Choosing operators to bound an observable: one C–S σ bond and one S–H σ bond of methanethiol with its H3–C–S–H6 dihedral at 0°

Methanethiol (CH₄S, SMILES CS), turned about its C–S bond so that the dihedral H3–C–S–H6 is 0° (from 61°). Bond lengths in Å: C–S 1.82; S–H6 1.33. We keep 4 electrons in 4 atom-centred combinations of RHF/6-31G* orbitals, and freeze the other 22. They are 1 = sp(S→H6), 2 = s(H6), 3 = sp(C→S), 4 = sp(S→C).

Let a_p and b_p remove an up and a down electron from orbital p, and E_pq = a_p†a_q + b_p†b_q. Then H = Σ h_pq E_pq + ½ Σ (pq|rs) (E_pq E_rs − δ_qr E_ps) is defined by these rounded integrals, with h_pq = h_qp and (pq|rs) = (qp|rs) = (rs|pq). Any others are set to zero. That can drop small repulsion integrals, apart from their mean field, which we add to h. With that and the rounding, this H is only a model of the active space. Energies are in millihartree.
h11 = −1734, h22 = −1549, h33 = −1513, h44 = −1716, h12 = −383, h13 = −50, h14 = −166, h23 = −1, h24 = −49, h34 = −372
(11|11) = 608, (11|22) = 432, (11|33) = 310, (11|44) = 493, (22|22) = 792, (22|33) = 240, (22|44) = 325, (33|33) = 740, (33|44) = 411, (44|44) = 591
(12|12) = 16, (13|13) = 2, (14|14) = 50, (24|24) = 3, (34|34) = 17
(11|12) = 27, (11|14) = 27, (11|23) = −4, (11|24) = 2, (11|34) = 6, (22|12) = 31, (22|14) = 25, (22|23) = −2, (22|24) = −6, (22|34) = 4, (33|13) = −5, (33|14) = 27, (33|23) = −5, (33|24) = 3, (33|34) = 23, (44|12) = −2, (44|14) = 29, (44|23) = −5, (44|34) = 34
(12|14) = 8, (14|24) = −2, (14|34) = 8

E₀ is the lowest energy of this finite-basis H for 4 electrons with total spin 0. ⟨H⟩ is linear in the moments γ_pq = ⟨E_pq⟩ and Γ(pq|rs) = ⟨E_pq E_rs⟩ − δ_qr γ_ps, the spin-free one- and two-electron reduced density matrices (RDMs). As H is real, we can take the state to be real, with γ_pq = γ_qp and Γ(pq|rs) = Γ(rs|pq) = Γ(qp|sr). Minimizing ⟨H⟩ over all values of the moments that meet a chosen set of necessary conditions is a semidefinite program, and gives a lower bound (the variational 2-RDM method, or bootstrap).

Our operators are the excitations E_pq, the triplet excitations M_pq = √6 b_p†a_q, the singlet pairs S_pq = b_q a_p + b_p a_q, the triplet pairs T_pq = √6 a_q a_p, the hole pairs S† and T†, and c_p = √2 a_p and c†. The square roots only clear fractions. Averaging a state over all directions of its spin leaves γ and Γ unchanged, so we always do so, for trial states too. Then γ and Γ determine the averages of our operators' products. Normal ordering gives
⟨M_pq†M_rs⟩ = 3δ_pr γ_qs − Γ(qp|rs) − 2Γ(qs|rp)
⟨S_pq†S_rs⟩ = Γ(pr|qs) + Γ(ps|qr)
⟨T_pq†T_rs⟩ = Γ(pr|qs) − Γ(ps|qr)
For holes, add 2δ_pq w_rs + 2δ_rs w_pq − δ_ps w_rq − δ_rq w_ps to each Γ(pq|rs), where w = δ − γ.

The N-representability conditions that we impose are:
- Sum rules, two for the number of electrons and one for the total spin: Σ γ_pp = 4, Σ_r Γ(pq|rr) = 3γ_pq and Σ_r Γ(pr|rq) = 0.
- Box bounds: 0 ≤ γ_pp ≤ 2, 0 ≤ Γ(pp|qq) ≤ 4, and any other γ is within ±1 and Γ within ±2.
- ⟨A†A⟩ ≥ 0 for each single operator A above.
- The square O†O has ⟨O†O⟩ ≥ 0 for every real combination O of the operators in a chosen basis, so that their moment matrix ⟨A†B⟩ is positive semidefinite. It has a block for each type of operator, and the constant 1 counts as type E. Complete blocks give the P (S, T), Q (S†, T†) and G (E, M) conditions.

This H is small enough to diagonalize, so we do that first. To make a trial state, we take the main kets of the exact lowest state, and optimize and round their amplitudes. This trial state, which we don't normalize, gives an upper bound. In its kets, pq creates the singlet pair a_p†b_q† + a_q†b_p†, and pp creates a_p†b_p†.
ψ = 100|12 34⟩ + 87|11 34⟩ + 83|12 44⟩ + 80|12 33⟩ + 76|22 34⟩ + 74|11 33⟩ + 70|11 44⟩ + 67|22 44⟩ + 59|22 33⟩ − 7|11 23⟩ − 7|11 24⟩ − 6|13 44⟩ − 6|23 44⟩ + 3|13 22⟩ + 3|14 22⟩ + 3|14 23⟩ + 3|24 33⟩ + 2|14 33⟩
Its energy is U ≈ −5441.976, and its correlation energy, counted from the determinant of its most occupied natural orbitals, is 26. The orbitals hold 1.06, 0.95, 0.99 and 1.01 electrons, each rounded separately. By the gap we mean U minus the lower bound, and by a gain or loss a rise or fall of the lower bound. We also solve with complete blocks beforehand, and use that bound and E₀ to judge our progress and decide when to stop.

We want to bound X = Γ(12|12) in the lowest state with this number and spin. It is twice the amplitude for moving a pair between orbitals 1 and 2, and is 0.402 in ψ. That lowest state has ⟨H⟩ ≤ U, so we add that to the conditions, and find the least and the greatest X that they allow. We start from 27 operators, and drop 1 that adds little to the energy's bound. That gives this basis:
Complete blocks: S†
Block E: all but E33

We first find the interval that complete blocks allow, so that we can stop if ours gets nearly as narrow. At each step we look for single operators or groups of up to three that would rule out the solution at either end, and shortlist them by cheap estimates that use ψ. We try each candidate by solving for both ends again, and keep the one that narrows the interval most per operator. Those that we show or work through are picked afterwards: the winner, the best for each end and for the energy, and a sample that favours the better ones. We give each with the lowest eigenvalue that its block would have at each end's solution, and with what it would gain for the energy's own lower bound. The ends are rounded outwards, and their rises and falls follow from the rounded ends. Choices are made before rounding, and ties or very near ties are broken arbitrarily. Gains, losses and computed bounds follow from the rounded gaps, so a very small gain or loss shows as zero. Moments, matrix entries, weights and other diagnostics are each rounded from unrounded values, so they can disagree in the last digits, or show as zero when small. Numbers are computed in floating point unless they are called proved. Proved bounds are also rounded outwards, and the proof rounds U up. By the minimizer we mean the optimal moments, taken near their analytic centre if they aren't unique.

Step 1. Now 0.3129 ≤ X ≤ 0.4459, and the gap is 6.47. We try 20 candidates, and show 8.
The solution with the least X has Γ(11|22) = 0.665 (0.59 in ψ), Γ(12|21) = 0.665 (0.59 in ψ; coefficient 16 in ⟨H⟩, counting every term with this moment), γ22 = 0.930 (0.946 in ψ), Γ(12|22) = 0.432 and Γ(22|22) = 0.267. For O = M12 + 0.6 M22,
⟨O†O⟩ = [3γ22 − 2Γ(11|22) − Γ(12|21)] + 0.36[3γ22 − 3Γ(22|22)] − 3.6Γ(12|22) = 0.795 + 0.716 − 1.555 = −0.044, against 0.058 in ψ.
add | eigenvalue at the least X | at the greatest | rise of the least X | fall of the greatest | gain for the energy
M11, M12, M21 | −0.054 | −0.0023 | 0.0332 | 0.0004 | 2.19
M11, M22 | −0.018 | −0.0014 | 0.0066 | 0.0000 | 1.32
M12, M22 | −0.037 | 0.0021 | 0.0168 | 0.0000 | 0.86
M33, M43 | −0.017 | −0.0011 | 0.0051 | 0.0000 | 0.73
S12, S22 | −0.019 | 0.0019 | 0.0101 | 0.0000 | 0.07
T12†, T23† | −0.0032 | −0.0017 | 0.0002 | 0.0002 | 0.61
T12†, T34† | −0.012 | −0.0031 | 0.0014 | 0.0009 | 0.59
T14†, T34† | −0.013 | −0.0026 | 0.0054 | 0.0008 | 0.98
We keep M11, M12 and M21.

Step 2. Now 0.3461 ≤ X ≤ 0.4455, and the gap is 4.28. We try 18 candidates, and show 7.
The solution with the greatest X has Γ(33|44) = 0.5971 (0.5942 in ψ) and Γ(34|43) = 0.595 (0.589 in ψ; coefficient 17 in ⟨H⟩). For A = M43, B = M44 and C = M12,
⟨A†A⟩ = 3γ33 − 2Γ(33|44) − Γ(34|43) = 1.1642
⟨A†B⟩ = 3γ34 − 3Γ(34|44) = 1.4413, ⟨B†B⟩ = 3γ44 − 3Γ(44|44) = 1.7850
⟨A†C⟩ = −Γ(12|34) − 2Γ(14|32) = −0.067, ⟨B†C⟩ = −Γ(12|44) − 2Γ(14|42) = −0.004, ⟨C†C⟩ = 3γ22 − 2Γ(11|22) − Γ(12|21) = 1.20
So O = A − 0.8B + 0.05C has ⟨O†O⟩ = −0.0029, against 0.0042 in ψ.
add | at the least | at the greatest | rise | fall | energy
M14 | −0.0023 | −0.0013 | 0.0004 | 0.0004 | 0.20
M22 | −0.0042 | −0.00093 | 0.0007 | 0.0002 | 0.10
M33, M43 | −0.044 | −0.015 | 0.0099 | 0.0047 | 1.48
M34, M43, M44 | −0.052 | −0.018 | 0.0174 | 0.0091 | 2.25
M41 | −0.0048 | −0.000003 | 0.0014 | 0.0000 | 0.17
M43 | −0.012 | −0.0029 | 0.0065 | 0.0019 | 0.90
M43, M44 | −0.041 | −0.014 | 0.0078 | 0.0050 | 1.28
We keep M34, M43 and M44.

Step 3. Now 0.3635 ≤ X ≤ 0.4364, and the gap is 2.033. We try 17 candidates, and show 7.
The solution with the greatest X has Γ(34|43) = 0.596 (0.589 in ψ; coefficient 17 in ⟨H⟩). For A = M33, B = M44, C = M13 and D = M22,
⟨A†A⟩ = 3γ33 − 3Γ(33|33) = 1.7908
⟨A†B⟩ = −Γ(33|44) − 2Γ(34|43) = −1.7891, ⟨B†B⟩ = 3γ44 − 3Γ(44|44) = 1.7890
⟨A†C⟩ = −3Γ(13|33) = −0.003, ⟨B†C⟩ = −Γ(13|44) − 2Γ(14|43) = −0.090, ⟨C†C⟩ = 3γ33 − 2Γ(11|33) − Γ(13|31) = 1.36
⟨A†D⟩ = −Γ(22|33) − 2Γ(23|32) = 0.02, ⟨B†D⟩ = −Γ(22|44) − 2Γ(24|42) = −0.02, ⟨C†D⟩ = −2Γ(12|23) − Γ(13|22) = 0.10, ⟨D†D⟩ = 3γ22 − 3Γ(22|22) = 1.68
So O = A + B + 0.07C − 0.003D has ⟨O†O⟩ = −0.0048, against 0.0072 in ψ.
add | at the least | at the greatest | rise | fall | energy
M13, M22, M33 | −0.010 | −0.0075 | 0.0031 | 0.0023 | 0.342
M14 | −0.0056 | −0.0030 | 0.0022 | 0.0010 | 0.240
M24 | −0.0057 | −0.0025 | 0.0020 | 0.0008 | 0.203
M31 | −0.0033 | −0.0032 | 0.0013 | 0.0014 | 0.178
M33, M42 | −0.0080 | −0.0056 | 0.0024 | 0.0018 | 0.266
M42 | −0.0036 | −0.0030 | 0.0015 | 0.0014 | 0.190
T12†, T34† | −0.0049 | −0.0021 | 0.0016 | 0.0014 | 0.202
We keep M14, which moves an electron from sp(S→C) to sp(S→H6) and flips its spin.

Step 4. Now 0.3657 ≤ X ≤ 0.4354, and the gap is 1.793. We try 17 candidates, and show 8.
The solution with the greatest X has Γ(33|44) = 0.598 (0.594 in ψ) and Γ(34|43) = 0.596 (0.589 in ψ; coefficient 17 in ⟨H⟩). For A = M43, B = M44 and C = M31,
⟨A†A⟩ = 3γ33 − 2Γ(33|44) − Γ(34|43) = 1.1637
⟨A†B⟩ = 3γ34 − 3Γ(34|44) = 1.4426, ⟨B†B⟩ = 3γ44 − 3Γ(44|44) = 1.7895
⟨A†C⟩ = −3Γ(13|43) = −0.002, ⟨B†C⟩ = −Γ(13|44) − 2Γ(14|43) = −0.080, ⟨C†C⟩ = 3γ11 − 2Γ(11|33) − Γ(13|31) = 1.55
So O = A − 0.8B − 0.04C has ⟨O†O⟩ = −0.0017, against 0.0029 in ψ.
add | at the least | at the greatest | rise | fall | energy
M13 | −0.00089 | −0.00078 | 0.0002 | 0.0004 | 0.039
M22, M32, M33 | −0.0088 | −0.0067 | 0.0020 | 0.0019 | 0.197
M24 | −0.0013 | −0.00050 | 0.0000 | 0.0002 | 0.006
M31 | −0.0037 | −0.0048 | 0.0009 | 0.0016 | 0.134
M32 | −0.0032 | −0.0041 | 0.0008 | 0.0010 | 0.094
M33, M42 | −0.0069 | −0.0053 | 0.0026 | 0.0023 | 0.242
M42 | −0.0039 | −0.0045 | 0.0010 | 0.0012 | 0.126
T12†, T34† | −0.0047 | −0.0018 | 0.0012 | 0.0012 | 0.129
We keep M31, which moves an electron from sp(S→H6) to sp(C→S) and flips its spin.

Step 5. Now 0.3666 ≤ X ≤ 0.4338, and the gap is 1.659. We try 14 candidates, and show 7.
The solution with the greatest X has Γ(22|22) = 0.387 (0.353 in ψ) and Γ(11|11) = 0.491 (0.464 in ψ). For A = M11, B = M22, C = M14 and D = M31,
⟨A†A⟩ = 3γ11 − 3Γ(11|11) = 1.6820
⟨A†B⟩ = −Γ(11|22) − 2Γ(12|21) = −1.6806, ⟨B†B⟩ = 3γ22 − 3Γ(22|22) = 1.6850
⟨A†C⟩ = 3γ14 − 3Γ(11|14) = 0.074, ⟨B†C⟩ = −2Γ(12|24) − Γ(14|22) = 0.014, ⟨C†C⟩ = 3γ44 − 2Γ(11|44) − Γ(14|41) = 1.49
⟨A†D⟩ = −3Γ(11|13) = −0.025, ⟨B†D⟩ = −2Γ(12|23) − Γ(13|22) = 0.098, ⟨C†D⟩ = −3Γ(13|14) = −0.01, ⟨D†D⟩ = 3γ11 − 2Γ(11|33) − Γ(13|31) = 1.56
So O = A + B − 0.06C − 0.05D has ⟨O†O⟩ = −0.0029, against 0.0039 in ψ.
add | at the least | at the greatest | rise | fall | energy
M22 | −0.0025 | −0.0020 | 0.0009 | 0.0007 | 0.066
M23 | −0.00058 | −0.00084 | 0.0003 | 0.0003 | 0.026
M24 | −0.0020 | −0.00056 | 0.0005 | 0.0004 | 0.026
M32 | −0.00062 | −0.0029 | 0.0001 | 0.0005 | 0.018
M33 | −0.0024 | −0.0020 | 0.0009 | 0.0007 | 0.066
M41 | −0.0012 | −0.00069 | 0.0004 | 0.0002 | 0.017
T23, T34 | −0.00064 | −0.00058 | 0.0001 | 0.0001 | 0.003
We keep M22, which flips the spin in s(H6).

Step 6. Now 0.3675 ≤ X ≤ 0.4331, and the gap is 1.593. We try 12 candidates, and show 7.
The solution with the greatest X has Γ(22|22) = 0.386 (0.353 in ψ) and Γ(11|11) = 0.491 (0.464 in ψ). For A = M11, B = M22, C = M14 and D = M42,
⟨A†A⟩ = 3γ11 − 3Γ(11|11) = 1.68351
⟨A†B⟩ = −Γ(11|22) − 2Γ(12|21) = −1.680981, ⟨B†B⟩ = 3γ22 − 3Γ(22|22) = 1.68703
⟨A†C⟩ = 3γ14 − 3Γ(11|14) = 0.0730, ⟨B†C⟩ = −2Γ(12|24) − Γ(14|22) = 0.0132, ⟨C†C⟩ = 3γ44 − 2Γ(11|44) − Γ(14|41) = 1.492
⟨A†D⟩ = −Γ(11|24) − 2Γ(12|41) = −0.0715, ⟨B†D⟩ = −3Γ(22|24) = −0.0014, ⟨C†D⟩ = −3Γ(14|24) = −0.013, ⟨D†D⟩ = 3γ22 − 2Γ(22|44) − Γ(24|42) = 1.355
So O = A + B − 0.06C + 0.05D has ⟨O†O⟩ = −0.00022, against 0.0033 in ψ.
add | at the least | at the greatest | rise | fall | energy
M13, M23 | −0.0033 | −0.0014 | 0.0013 | 0.0010 | 0.101
M24 | −0.0010 | −0.00094 | 0.0006 | 0.0003 | 0.031
M32 | −0.00053 | −0.0027 | 0.0003 | 0.0007 | 0.024
M32, M41, M42 | −0.0043 | −0.0058 | 0.0021 | 0.0015 | 0.153
M41 | −0.0014 | −0.00086 | 0.0010 | 0.0006 | 0.074
M42 | −0.0016 | −0.00084 | 0.0012 | 0.0005 | 0.077
T12†, T14† | 0.0001 | −0.000032 | 0.0000 | 0.0000 | 0.000
We keep M42, which moves an electron from s(H6) to sp(S→C) and flips its spin.

Step 7. Now 0.3687 ≤ X ≤ 0.4326, and the gap is 1.516. We try 9 candidates, and show 7.
The solution with the greatest X has γ12 = 0.988 (0.978 in ψ; coefficient −766 in ⟨H⟩) and Γ(13|43) = 0.0031 (0.0063 in ψ; coefficient 0 in ⟨H⟩). For A = M43, B = M44, C = M31 and D = M32,
⟨A†A⟩ = 3γ33 − 2Γ(33|44) − Γ(34|43) = 1.1655
⟨A†B⟩ = 3γ34 − 3Γ(34|44) = 1.4418, ⟨B†B⟩ = 3γ44 − 3Γ(44|44) = 1.7877
⟨A†C⟩ = −3Γ(13|43) = −0.0093, ⟨B†C⟩ = −Γ(13|44) − 2Γ(14|43) = −0.0739, ⟨C†C⟩ = 3γ11 − 2Γ(11|33) − Γ(13|31) = 1.554
⟨A†D⟩ = −3Γ(23|43) = 0.0573, ⟨B†D⟩ = −Γ(23|44) − 2Γ(24|43) = 0.0237, ⟨C†D⟩ = 3γ12 − 2Γ(12|33) − Γ(13|32) = 1.5070, ⟨D†D⟩ = 3γ22 − 2Γ(22|33) − Γ(23|32) = 1.492
So O = A − 0.83B − 0.4C + 0.4D has ⟨O†O⟩ = −0.0027, against 0.011 in ψ.
add | at the least | at the greatest | rise | fall | energy
M13 | −0.0018 | −0.0011 | 0.0004 | 0.0005 | 0.049
M23 | −0.00032 | −0.00044 | 0.0001 | 0.0001 | 0.013
M24 | −0.00020 | −0.00069 | 0.0001 | 0.0003 | 0.008
M32 | −0.0019 | −0.0034 | 0.0007 | 0.0009 | 0.062
M32, M33, M41 | −0.0043 | −0.0055 | 0.0009 | 0.0010 | 0.076
M32, M41 | −0.0035 | −0.0050 | 0.0009 | 0.0010 | 0.076
T12, T34 | −0.0046 | −0.0024 | 0.0010 | 0.0006 | 0.090
We keep M32, which moves an electron from s(H6) to sp(C→S) and flips its spin.

Step 8. Now 0.3694 ≤ X ≤ 0.4317, and the gap is 1.454. We try 10 candidates, and show 8.
The solution with the greatest X has Γ(13|24) = 0.021 (0.002 in ψ; coefficient 0 in ⟨H⟩) and Γ(11|22) = 0.566 (0.594 in ψ). For A = T12† and B = T34†,
⟨A†A⟩ = 6 − 3γ11 − 3γ22 + Γ(11|22) − Γ(12|21) = 0.0041
⟨A†B⟩ = Γ(13|24) − Γ(14|23) = 0.0074, ⟨B†B⟩ = 6 − 3γ33 − 3γ44 + Γ(33|44) − Γ(34|43) = 0.0055
So O = A − 0.9B has ⟨O†O⟩ = −0.0048, against 0.0025 in ψ.
add | at the least | at the greatest | rise | fall | energy
M13, M23 | −0.0024 | −0.00081 | 0.0009 | 0.0005 | 0.070
M13, M23, M24 | −0.0047 | −0.0021 | 0.0011 | 0.0007 | 0.079
M13, M23, M33 | −0.0030 | −0.0013 | 0.0009 | 0.0005 | 0.070
M24 | −0.00027 | −0.00028 | 0.0000 | 0.0002 | 0.007
M33, M41 | −0.0025 | −0.0010 | 0.0002 | 0.0001 | 0.014
M41 | −0.0016 | −0.00081 | 0.0002 | 0.0001 | 0.014
T12, T34 | −0.0050 | −0.0027 | 0.0009 | 0.0005 | 0.081
T12†, T34† | −0.0050 | −0.0027 | 0.0009 | 0.0005 | 0.081
We keep M13 and M23.

Step 9. Now 0.3703 ≤ X ≤ 0.4312, and the gap is 1.384. We try 5 candidates.
The solution with the greatest X has Γ(13|24) = 0.021 (0.002 in ψ; coefficient 0 in ⟨H⟩) and Γ(11|22) = 0.566 (0.594 in ψ). For A = T34 and B = T12,
⟨A†A⟩ = Γ(33|44) − Γ(34|43) = 0.0039
⟨A†B⟩ = Γ(13|24) − Γ(14|23) = 0.0074, ⟨B†B⟩ = Γ(11|22) − Γ(12|21) = 0.0056
So O = A − 0.9B has ⟨O†O⟩ = −0.0049, against 0.0025 in ψ.
add | at the least | at the greatest | rise | fall | energy
M24 | −0.0010 | −0.00082 | 0.0002 | 0.0002 | 0.009
M41 | −0.0013 | −0.00048 | 0.0002 | 0.0001 | 0.007
S12, S22, S44 | −0.00089 | −0.00011 | 0.0003 | 0.0000 | 0.014
T12, T34 | −0.0048 | −0.0027 | 0.0008 | 0.0005 | 0.071
T12†, T34† | −0.0048 | −0.0027 | 0.0008 | 0.0005 | 0.071
We keep T12 and T34.

Step 10. Now 0.3711 ≤ X ≤ 0.4307, and the gap is 1.313. We try 13 candidates, and show 7.
The solution with the greatest X has Γ(33|33) = 0.388 (0.393 in ψ) and Γ(23|23) = −0.017 (0.000 in ψ; coefficient 0 in ⟨H⟩). For A = S33, B = S34 and C = S22,
⟨A†A⟩ = 2Γ(33|33) = 0.7762
⟨A†B⟩ = 2Γ(33|34) = 0.96077, ⟨B†B⟩ = Γ(33|44) + Γ(34|43) = 1.1905
⟨A†C⟩ = 2Γ(23|23) = −0.034, ⟨B†C⟩ = 2Γ(23|24) = 0.003, ⟨C†C⟩ = 2Γ(22|22) = 0.77
So O = A − 0.8B + 0.05C has ⟨O†O⟩ = −0.00083, against 0.0029 in ψ.
add | at the least | at the greatest | rise | fall | energy
M24 | −0.00063 | −0.00091 | 0.0002 | 0.0002 | 0.005
M24, M33, M41 | −0.0015 | −0.0019 | 0.0003 | 0.0003 | 0.014
M33, M41 | −0.0014 | −0.0010 | 0.0002 | 0.0001 | 0.007
M41 | −0.0010 | −0.00064 | 0.0002 | 0.0001 | 0.007
S11, S33, S34 | −0.0012 | −0.00046 | 0.0005 | 0.0001 | 0.021
S22, S33, S34 | −0.0013 | −0.00056 | 0.0004 | 0.0002 | 0.029
T23 | −0.00013 | −0.000010 | 0.0000 | 0.0000 | 0.001
We keep M24, which moves an electron from sp(S→C) to s(H6) and flips its spin.

Step 11. Now 0.3713 ≤ X ≤ 0.4305, and the gap is 1.308. We try 11 candidates, and show 7.
The solution with the greatest X has Γ(12|22) = 0.465 (0.456 in ψ; coefficient 62 in ⟨H⟩) and Γ(11|22) = 0.567 (0.594 in ψ). For A = S22, B = S12 and C = S44,
⟨A†A⟩ = 2Γ(22|22) = 0.76714
⟨A†B⟩ = 2Γ(12|22) = 0.92903, ⟨B†B⟩ = Γ(11|22) + Γ(12|21) = 1.12771
⟨A†C⟩ = 2Γ(24|24) = −0.0352, ⟨B†C⟩ = 2Γ(14|24) = 0.0082, ⟨C†C⟩ = 2Γ(44|44) = 0.84
So O = A − 0.82B + 0.05C has ⟨O†O⟩ = −0.00029, against 0.0055 in ψ.
add | at the least | at the greatest | rise | fall | energy
M41 | −0.00075 | −0.00095 | 0.0001 | 0.0001 | 0.009
S12, S22, S44 | −0.0012 | −0.00019 | 0.0006 | 0.0000 | 0.021
S22, S33, S34 | −0.0013 | −0.00057 | 0.0003 | 0.0002 | 0.029
T13, T14 | −0.00010 | −0.00028 | 0.0000 | 0.0001 | 0.004
T13, T24 | −0.00067 | −0.00036 | 0.0001 | 0.0001 | 0.008
T14 | −0.000018 | −0.000027 | 0.0000 | 0.0000 | 0.001
T23 | −0.00012 | 0 | 0.0000 | 0.0000 | 0.001
We keep M41, which moves an electron from sp(S→H6) to sp(S→C) and flips its spin.

We have added 17 operators. We stop here, because our limited search finds no candidate that gains much per operator, though a wider one might. A greedy search for the energy's bound, in which we allow larger groups, would have added M11, M12, M13, M14, M21, M31, M34, M42, M43, M44, S11, S12, S24, S34, S44, T12 and T34 instead.
basis | least X | greatest X | energy's gap
chosen for X | 0.371 | 0.431 | 1.299
chosen for the energy | 0.375 | 0.428 | 1.006
complete | 0.378 | 0.425 | 0.793

For a proof, we bound H + fX from below with our basis, where 1/|f| is about the multiplier of the energy condition at each end. The certificates, rounded to rational numbers and verified in exact arithmetic, prove that in every state with this number and spin:
⟨H⟩ + 89X ≥ −5408.92, so ⟨H⟩ ≤ −5441.97 gives X ≥ 0.371.
⟨H⟩ − 88X ≥ −5479.85, so ⟨H⟩ ≤ −5441.97 gives X ≤ 0.431.
So we have proved 0.371 ≤ X ≤ 0.431 in the lowest state of this H with this number and spin. The exact state from our earlier diagonalization has X ≈ 0.403.